Particular solutions in a convex pentagon

The vertices are A(0, 0), B(1, 0), C(6, 2), D(5, 5) and E(0, 5), anticlockwise. Enclose the lowest eigenvalues of the continuum −∇² with hard walls.

Bounds are rounded outwards (lower ones down, upper ones up), and the relative error ε is rounded up.

In polar coordinates about a corner, with θ = 0 on the next side and continuous across the polygon, write [ν] = J_ν(0.939r) sin νθ. If ν is a multiple of 180°/angle, this vanishes on both adjacent sides. The sum u of the terms below solves −∇²u = 0.939²u exactly, and is fitted to be small on the walls. Every fit starts from an accurate finite-element estimate of the level.

corner | angle | terms | r, θ at (2.5, 3) | value there
A | 90° | −1.61[2] + 0.83[4] | 3.905, 50.2° | −0.7552
B | 158.20° | −0.34[1.138] + 0.84[2.276] − 0.13[3.413] − 1.55[4.551] | 3.354, 41.6° | 0.3046
C | 93.37° | 0.26[1.928] − 1.36[3.856] | 3.640, 55.6° | 0.2809
D | 108.43° | 0.33[1.660] − 0.2[3.320] | 3.202, 38.7° | 0.1077
E | 90° | 2.24[2] − 0.01[4] | 3.202, 51.3° | 1.0630

side | u at its midpoint, corner by corner | proved bound on its size along the side
AB | 0.0630 − 0.1139 + 0.0625 = 0.0116 | 0.012
BC | −0.255 + 0.135 + 0.109 = −0.011 | 0.021
CD | 0.6036 − 0.5176 − 0.0782 = 0.0078 | 0.019
DE | −0.2691 + 0.6167 − 0.3593 = −0.0117 | 0.019
EA | −0.3370 + 0.4686 − 0.1154 = 0.0162 | 0.017

On the disc of radius 2 about (2.5, 3), the angular mean of u is 1.001 J₀(0.939r), whose square integrates to 1.001²π×2²(J₀² + J₁²), with J₀ = 0.295 and J₁ = 0.582 at the rim. So ‖u‖ ≥ 2.31. Then ε = (wall maximum)√area/‖u‖ ≤ 0.021√23.5/2.31 ≤ 0.045, and Moler–Payne puts a level between 0.939²/(1 ± ε), in [0.843, 0.924]. It is λ₁, since finite elements prove λ₂ ≥ 1.84. Longer sums, with the wavenumber refitted, give:

terms | relative error ε | lower | upper | time
16 | 0.0070 | 0.878 | 0.891 | 0.2 s
24 | 0.00032 | 0.88426 | 0.88483 | 0.2 s
32 | 2.6×10⁻⁵ | 0.884520 | 0.884567 | 0.2 s
40 | 5.1×10⁻⁶ | 0.8845389 | 0.8845481 | 0.3 s
48 | 1.7×10⁻⁶ | 0.8845419 | 0.8845450 | 0.4 s

With one corner left out and all 32 terms placed at the others, ε is 0.0066 without B (ν = 1.138), 0.0041 without D (ν = 1.660), 0.00049 without C (ν = 1.928), 3.4×10⁻⁵ without E (ν = 2) and 3.0×10⁻⁵ without A (ν = 2).

Higher levels are enclosed in the same way, and numbered by finite-element bounds on their neighbours.

level | the one before ≤ | the next ≥ | ε, 48 terms | enclosure
2 | 0.885 | 2.44 | 2.9×10⁻⁶ | 1.853135 to 1.853147
3 | 1.86 | 3.33 | 9.0×10⁻⁶ | 2.472685 to 2.472730
4 | 2.48 | 3.64 | 1.2×10⁻⁵ | 3.383643 to 3.383725